Closing an energy window from both sides: one C=O bond and one C–C σ bond of hydroxyacetone with its C2–O3 bond stretched to 1.55 Å

Hydroxyacetone (C₃H₆O₂, SMILES CC(=O)CO, with its heavy atoms numbered from the left), with its C2–O3 bond stretched from 1.21 to 1.55 Å. Bond lengths in Å: C2–C4 1.52. We keep 6 electrons in 6 localized RHF/6-31G orbitals, and freeze the other 34. Filled in the mean field: 1 = σ(C2–C4), 2 = σ(C2–O3), 3 = π(C2–O3). Empty: 4 = π*(C2–O3), 5 = σ*(C2–O3), 6 = σ*(C2–C4).

H = Σ h_pq E_pq + ½ Σ (pq|rs)(E_pq E_rs − δ_qr E_ps), where E_pq = a_p†a_q + b_p†b_q, and a and b annihilate up and down electrons. Our bounds are for this finite model, defined by these rounded integrals, with h_pq = h_qp, (pq|rs) = (qp|rs) = (rs|pq) and all others zero. Repulsion integrals under 10 were replaced by their mean field. All energies are in millihartree.
h11 = −2902, h22 = −3275, h33 = −2655, h44 = −2447, h55 = −2541, h66 = −1897, h12 = −120, h15 = −89, h16 = −292, h25 = 65, h26 = −1, h34 = 43, h46 = 1, h56 = −45
(11|11) = 708, (11|22) = 389, (11|33) = 295, (11|44) = 464, (11|55) = 395, (11|66) = 634, (22|22) = 689, (22|33) = 536, (22|44) = 492, (22|55) = 651, (22|66) = 386, (33|33) = 597, (33|44) = 421, (33|55) = 544, (33|66) = 291, (44|44) = 539, (44|55) = 498, (44|66) = 447, (55|55) = 660, (55|66) = 392, (66|66) = 619
(12|12) = 15, (14|14) = 34, (15|15) = 19, (16|16) = 153, (23|23) = 42, (24|24) = 27, (25|25) = 192, (26|26) = 17, (34|34) = 119, (35|35) = 25, (45|45) = 33, (46|46) = 27, (56|56) = 21
(11|15) = −13, (11|16) = 20, (11|25) = 102, (11|26) = 30, (11|34) = 87, (22|12) = 21, (22|15) = 33, (22|16) = 91, (22|25) = −31, (22|26) = −15, (22|34) = −37, (33|15) = 25, (33|16) = 51, (33|25) = −118, (33|26) = −13, (33|34) = −130, (44|12) = 15, (44|16) = 107, (44|25) = 64, (44|34) = 50, (55|12) = 14, (55|15) = 27, (55|16) = 95, (55|25) = −52, (55|26) = −16, (55|34) = −51, (66|15) = −13, (66|25) = 98, (66|26) = 23, (66|34) = 79
(12|15) = 15, (12|16) = 16, (12|25) = 13, (12|26) = 10, (12|56) = 12, (13|14) = 14, (13|46) = 12, (14|23) = 13, (14|24) = 16, (14|36) = 11, (14|45) = 15, (14|46) = 28, (15|56) = 15, (16|25) = 41, (16|26) = −10, (16|34) = 28, (16|56) = −13, (23|35) = −13, (23|45) = 30, (24|35) = 19, (24|45) = 19, (24|46) = 11, (25|34) = 120, (25|56) = −14, (26|56) = 16, (34|56) = −10, (36|46) = 10, (45|46) = 10

We want a narrow window on the energy E of the lowest singlet. Is the lower bound or the trial state more at fault? The variational 2-RDM (two-electron reduced density matrix) lower bound, or bootstrap, is a semidefinite program. Its unknowns are the one- and two-body moments (expectation values), and it minimizes ⟨H⟩ under conditions that the true state meets. The moments that it finds, the minimizer, need not be those of any state. They can be taken real, and averaged over spin rotations. We start with the sum rules ⟨N⟩ = 6, ⟨E_pq N⟩ = 6⟨E_pq⟩ and ⟨S²⟩ = 0, and with ⟨O†O⟩ ≥ 0 for every O that removes two electrons (the P condition), adds two (Q) or moves one (G). At each step we try further conditions, going on to larger ones, up to a limit, if none gains much. We shortlist them by their results, and from that list keep the cheapest that gains at least two thirds as much as the best. We then try some larger trial states, and take the smallest that would gain more than that condition did. As if full CI were out of reach, we allow at most 148 coefficients.

For orbital 1, say, α1 = a1†a1, β1 = b1†b1, α1′ = 1 − α1, n1 = E11, m1 = 2 − n1, S1 is its spin, and z1, s1 and d1 project on zero, single and double occupation. A configuration lists the number of electrons in each orbital. The upper bound comes from a cheap configuration-interaction (CI) trial state, here CI in the configurations 222000, 211110, 202020, 220200, 022002 and 112011, at −10980.409. Its main configurations, with their weights rounded down, are 222000 95.4%, 211110 1.7%, 220200 1.0%, 202020 1.0%, 022002 0.56%, 112011 0.09%. We start from the minimizer's likeliest configuration, and add others, now and later, in order of their gains in perturbation theory. Numbers are computed in floating point unless they are called proved. Proved bounds are rounded outwards. Unproved energies and gains can be off by 1 in their last digit, as we round them so that they add up. Working uses the printed numbers, an expectation value given without working uses the unrounded moments, and a 0 may be a small number rounded.

Step 1. P, Q and G give −11011.768, which leaves a gap of 31.359. We show a few of the moments, rounded, in units of 10⁻⁴. We mostly pick ones that differ a lot from the trial state's, or that a test below depends on.
moment | meaning | trial state | minimizer
m3 | holes in π(C2–O3) | 389 | 1485
n4 | electrons in π*(C2–O3) | 389 | 1484
z1 | σ(C2–C4) empty | 56 | 98
m1n4 | holes in σ(C2–C4) times electrons in π*(C2–O3) | 0 | 256
m1n6 | holes in σ(C2–C4) times electrons in σ*(C2–C4) | 234 | 389
S1·S3 | spin correlation of σ(C2–C4) and π(C2–O3) | 0 | −30
E43 | an electron from π(C2–O3) to π*(C2–O3) | 0 | 2154
Against the trial state, the minimizer changes the terms of H that move no electrons by +67.47. Among the others, it saves most on moving an electron from π(C2–O3) to π*(C2–O3) (−23.20), then an electron from σ(C2–O3) to σ*(C2–O3) (−21.47), then a pair from π(C2–O3) to π*(C2–O3) (−18.31).
With K = n4 + n5 + n6 electrons excited, ⟨K(K − 1)⟩/⟨K⟩ would be 1 for double excitations alone. It is 1.00 in the trial state and 1.21 in the minimizer, whose excitations come in larger bunches.

Erdahl's T1 condition is ⟨O†O + OO†⟩ ≥ 0 for any sum O of products of three annihilators. The three-body terms cancel. T2 is like T1, but for products of a creator followed by two annihilators. The negative eigenvalues of the whole T1 matrix, over spin orbitals, add up to −1798 in those units, with most weight on products of the orbitals 146 (12%), 235 (10%), 136 (6%) and 234 (6%). Those of T2 add up to −8802, led by 3†16 (4%), 4†25 (3%), 4†34 (3%) and 1†14 (3%).

To find the numbered tests, we scan thousands of simple inequalities at the minimizer, and pick a few that it breaks, favouring short ones with a large estimated gain.

(1) X = α4 + α6 − α1′ takes integer values, so X(X − 1) ≥ 0.
⟨½X(X − 1)⟩ = ⟨α1′ − α1′α4 − α1′α6 + α4α6⟩ = 109 − 61 − 98 + 34 = −16, which is impossible. The trial state gives 0.

(2) The spin of π(C2–O3) can couple to σ(C2–C4) only while that holds one electron, and S1·S3 is −¾ in a singlet and ¼ in a triplet. So S1·S3 ≥ −¾ s1.
⟨¾ s1 + S1·S3⟩ = ¾(22) + (−30) = −13.5, which is impossible. The trial state gives 6.8. Mixing in 13.5/20.3 ≈ 67% of the trial state would repair it, so alone it can close at most that much of the gap.

Braces limit O to some orbitals. Three sets in braces give the orbitals for each of O's three factors. Doublet or quartet limits O to that spin. We can ask that a few orbitals have a positive reduced density matrix, with only the electron numbers and spins that the other orbitals can complete. Its higher moments are new unknowns, shared with any other condition on those orbitals.
A condition's cost is its number of Lagrange multipliers: one for an equation or inequality, and r(r + 1)/2 for each spin block with r rows, which makes 2034 for P, Q and G. Its least eigenvalue is that of its matrix at the current minimizer, in the moments' units, with a row for each distinct product of operators. Its gain is the rise in the bound when we add it and solve again. A density matrix has a row for each allowed state. Higher moments are chosen to make the least eigenvalue as large as possible, even where kept conditions share them.
To search for good orbitals for a type of condition, we estimate the gains of many choices, solve with up to three of the most promising, and list the best. Other candidates may just take the orbitals of a numbered test. In all we solve with 14 conditions, and list 8.
condition | cost | least eigenvalue | gain
(2) alone | 1 | – | 0.084
(1) for every choice of orbitals | 20 | – | 0.355
(2) for every choice of orbitals | 30 | – | 0.093
density matrix of {1,4,6} | 105 | −2.0 | 1.233
T1 on {2,6}{1,2,4}{1,2,4} | 130 | −29 | 1.214
doublet T2 on {1,3,4,5}†{5}{2,3} | 136 | −22 | 0.352
T2 on {1,4,5}†{5}{2,3,5} | 141 | −27 | 0.555
quartet T2 on {2,3,4,5} | 300 | −46 | 1.802
We keep the density matrix of {1,4,6}, and the gap falls to 30.126.

We can also lower the upper bound. The trial state has 8 coefficients, one for each spin-adapted configuration, and we try some with more.
trial state | coefficients | fall in energy
the same CI with 221100 and 210210 added | 10 | 11.802
CI with a fixed number of electrons in each group of orbitals (2 in {1,6}, 2 in {2,5}, 2 in {3,4}) | 37 | 19.097
CISDT (up to three electrons moved from 222000) | 120 | 18.386
multireference CISD (up to two electrons moved from 222000, 211110 or 220200) | 137 | 20.875
We move to the same CI with 221100 and 210210 added, at −10992.211, and the gap falls to 18.324.

Step 2.
moment | meaning | trial state | minimizer
d5 | σ*(C2–O3) doubly occupied | 92 | 133
d6 | σ*(C2–C4) doubly occupied | 53 | 85
m3 | holes in π(C2–O3) | 968 | 1458
n4 | electrons in π*(C2–O3) | 968 | 1464
E52E43 | electrons from σ(C2–O3) to σ*(C2–O3) and from π(C2–O3) to π*(C2–O3) | −2632 | −3112
⟨K(K − 1)⟩/⟨K⟩ is 1.16, against 0.90 in the trial state.

The negative eigenvalues of T1 add up to −1482, led by 136 (9%), 245 (8%), 146 (8%) and 235 (7%). Those of T2 add up to −7365, led by 4†34 (3%), 4†25 (3%), 3†25 (3%) and 3†34 (2%).

(3) The spin of σ*(C2–C4) can't pair fully with π(C2–O3) and π*(C2–O3) at once. They have spin j ≤ 1, and its product with a spin ½ is at least −(j + 1)/2. So S6·(S3 + S4) ≥ −s6.
⟨s6 + S3·S6 + S4·S6⟩ = 24 + (−23) + (−13) = −12, which is impossible. The trial state gives 8.4. So alone it can close at most 12/20.4 ≈ 59% of the gap.

(4) W = 3 S2·S5 − 5 S3·S5 vanishes unless σ*(C2–O3) has an unpaired electron. If only orbital 2 has one too, W ≥ −9/4, and if only 3 has, W ≥ −5/4. If both have, W is −½ in the quartet and −3 or 4 in the doublets. So W ≥ −3 s5.
⟨3 s5 + 3 S2·S5 − 5 S3·S5⟩ = 3(346) + 3(−232) − 5(92) = −118, which is impossible. The trial state gives 20.2.

We solve with 14 conditions, and list 7.
condition | cost | least eigenvalue | gain
(3) alone | 1 | – | 0.058
(3) for every choice of orbitals | 60 | – | 0.095
density matrix of {2,3,5} | 105 | −2.6 | 0.522
quartet T2 on {2,3,4,5} | 300 | −43 | 1.438
doublet T1 on {1,2,3}{2,3,4}{1,3,5,6} | 990 | −51 | 3.136
doublet T2 on {2,4,5,6}†{3,4}{2,3,5} | 990 | −62 | 1.334
T1 on {4,6}{1,4,5,6}{1,2,3,5,6} | 1008 | −45 | 3.528
We keep doublet T1 on {1,2,3}{2,3,4}{1,3,5,6}, and the gap falls to 15.188.

trial state | coefficients | fall in energy
CI with no singly occupied orbital (DOCI) | 20 | −33.719
CI with a fixed number of electrons in each group of orbitals (2 in {1,6}, 2 in {2,5}, 2 in {3,4}) | 37 | 7.295
CISD (up to two electrons moved from 222000) | 55 | 2.875
multireference CISD (up to two electrons moved from 222000, 220200 or 211110) | 137 | 9.073
We move to CI with a fixed number of electrons in each group of orbitals (2 in {1,6}, 2 in {2,5}, 2 in {3,4}), at −10999.506, and the gap falls to 7.893.

Step 3. The unit is now 10⁻⁵.
moment | meaning | trial state | minimizer
m1m2 | holes in σ(C2–C4) times holes in σ(C2–O3) | 178 | 1508
m1n5 | holes in σ(C2–C4) times electrons in σ*(C2–O3) | 178 | 1469
m1n6 | holes in σ(C2–C4) times electrons in σ*(C2–C4) | 2796 | 3314
S2·S5 | spin correlation of σ(C2–O3) and σ*(C2–O3) | −1966 | −2304
E52E43 | electrons from σ(C2–O3) to σ*(C2–O3) and from π(C2–O3) to π*(C2–O3) | −27846 | −30408
Against the trial state, the minimizer changes the terms of H that move no electrons by +14.34. Among the others, it saves most on moving two electrons from σ(C2–O3) and π(C2–O3) to π*(C2–O3) and σ*(C2–O3) (−5.70), then an electron from σ(C2–O3) to σ*(C2–O3) (−2.52), then a pair from σ(C2–O3) to σ*(C2–O3) (−1.97).
⟨K(K − 1)⟩/⟨K⟩ is 1.05, against 0.89 in the trial state.

The negative eigenvalues of T1 add up to −6138, led by 136 (11%), 245 (10%), 156 (10%) and 256 (8%). Those of T2 add up to −27985, led by 4†16 (3%), 1†14 (3%), 2†16 (3%) and 1†25 (3%).

(5) This tests the amplitude for moving an electron from σ(C2–C4) to σ*(C2–O3) with the T1 operators u = a1a3a6 and v = a3a5a6, writing (u,v) for ⟨u†v + vu†⟩.
(u,u) = ⟨α1α3α6 + α1′α3′α6′⟩ = ⟨α6 + α1′α3′ − α1′α6 − α3′α6⟩ = 880 + 150 − 845 − 216 = −31, which is already impossible
(v,v) = ⟨α3α5α6 + α3′α5′α6′⟩ = ⟨α3′ − α3′α5 − α3′α6 + α5α6⟩ = 7100 − 796 − 216 + 235 = 6323
(u,v) = ⟨a5†a1α3′ − a5†a1α6⟩ = 650 − (−19) = 669
For O = 10u − v, (O,O) = 100(−31) + 6323 − 20(669) = −10157, which is impossible. The trial state gives 5821. So alone it can close at most 10157/15978 ≈ 64% of the gap.

(6) W = 8 S2·S5 + 5 S2·S3 vanishes unless σ(C2–O3) has an unpaired electron. If only orbital 5 has one too, W ≥ −6, and if only 3 has, W ≥ −15/4. If both have, W is 13/4 in the quartet and −27/4 or ¼ in the doublets. So W ≥ −(27/4) s2.
⟨(27/4) s2 + 8 S2·S5 + 5 S2·S3⟩ = (27/4)(3418) + 8(−2304) + 5(−1013) = −425.5, which is impossible. The trial state gives 381.

We solve with 22 conditions, and list 9. From a long list like this one we also drop some at random, but never the best of all.
condition | cost | least eigenvalue | gain
(5) alone | 1 | – | 0.139
density matrix of {2,3,5} | 105 | −3.6 | 0.067
(6) for every choice of orbitals | 120 | – | 0.019
T1 on {4,6}{1,4,5,6}{1,2,3,5,6} | 1008 | −131 | 1.102
T2 on {1,2,5,6}†{5,6}{1,2,6} | 1200 | −241 | 0.551
quartet T2 on {1,3,4,5,6} | 1275 | −171 | 0.964
T2 on {1,2,5,6}†{1,2,5}{1,2,5,6} | 2130 | −273 | 0.726
quartet T2 on {1,2,3,4,5}†{1,2,4,5}{2,3,4,5,6} | 2485 | −294 | 1.653
all of T1 | 2695 | −260 | 2.198
We keep quartet T2 on {1,2,3,4,5}†{1,2,4,5}{2,3,4,5,6}, and the gap falls to 6.240.

trial state | coefficients | fall in energy
the same CI with 220020, 022200 and 202200 added | 40 | 1.362
the same CI with 220020, 022200, 202200, 121110, 112200, 112002, 120210 and 022020 added | 46 | 2.331
multireference CISD (up to two electrons moved from 222000 or 221100) | 92 | −0.782
multireference CISD (up to two electrons moved from 222000, 221100 or 220200) | 102 | 1.513
We move to the same CI with 220020, 022200, 202200, 121110, 112200, 112002, 120210 and 022020 added, at −11001.837, and the gap falls to 3.909.

Step 4. The unit is now 10⁻⁴.
moment | meaning | trial state | minimizer
n4 | electrons in π*(C2–O3) | 1295 | 1384
n5 | electrons in σ*(C2–O3) | 531 | 601
m1n5 | holes in σ(C2–C4) times electrons in σ*(C2–O3) | 23 | 99
E52² | a pair from σ(C2–O3) to σ*(C2–O3) | −1940 | −2060
E52E43 | electrons from σ(C2–O3) to σ*(C2–O3) and from π(C2–O3) to π*(C2–O3) | −2833 | −3013

The negative eigenvalues of T1 add up to −96, led by 146 (25%), 116 (10%), 235 (8%) and 136 (8%). Those of T2 add up to −632, led by 4†34 (7%), 6†16 (6%), 6†46 (4%) and 5†16 (3%).

We solve with 5 conditions, and list 4.
condition | cost | least eigenvalue | gain
density matrices of {1,2,5,6} and {2,3,4,5} | 1720 | −0.40 | 1.153
doublet T1 | 2485 | −9.6 | 0.672
all of T1 | 2695 | −9.6 | 0.711
doublet T2 on {1,2,3,4,5,6}†{1,4,6}{3,4,6} | 3570 | −10 | 0.127
We keep the density matrices of {1,2,5,6} and {2,3,4,5}, and the gap falls to 2.756.

trial state | coefficients | fall in energy
the same CI with 202002, 212001 and 211101 added | 50 | 0.183
the same CI with 202002, 212001, 211101, 112020, 021111, 021120, 102012 and 002220 added | 56 | 0.314
CI with at most two singly occupied orbitals | 110 | −35.578
The condition gained more, so the trial state stays.

We stop here, at our limit of four steps.

T2′ extends T2 by letting each of its two squares add its own single annihilators, on any of the same orbitals, to O.
These four additions cost 5300. Leaving out each addition in turn would lose 0.001, 0.017, 0.397 and 1.153. For comparison, with the last trial state, P, Q and G would leave 3.364 with all of T1 at a cost of 2695, or 1.152 with all of T2′ at a cost of 30201.

For the conditions that we kept, the Lagrange multipliers write H as a constant plus terms with nonnegative expectation values (a sum-of-squares certificate, too long to print). Rounding them and the trial state, checking in exact arithmetic and rounding the result outwards proves −11004.594 ≤ E ≤ −11001.836.
Evaluating the certificate in the trial state shows where the remaining gap is, rounded so as to add up: 0.041 in P, 0.163 in Q, 1.181 in G, 0.012 in the density matrix of {1,4,6}, 0.104 in doublet T1 on {1,2,3}{2,3,4}{1,3,5,6}, 0.450 in quartet T2 on {1,2,3,4,5}†{1,2,4,5}{2,3,4,5,6} and 0.805 in the density matrices of {1,2,5,6} and {2,3,4,5}. Full CI, which is affordable here, gives −11002.311, so 0.474 of the gap is the trial state's own error.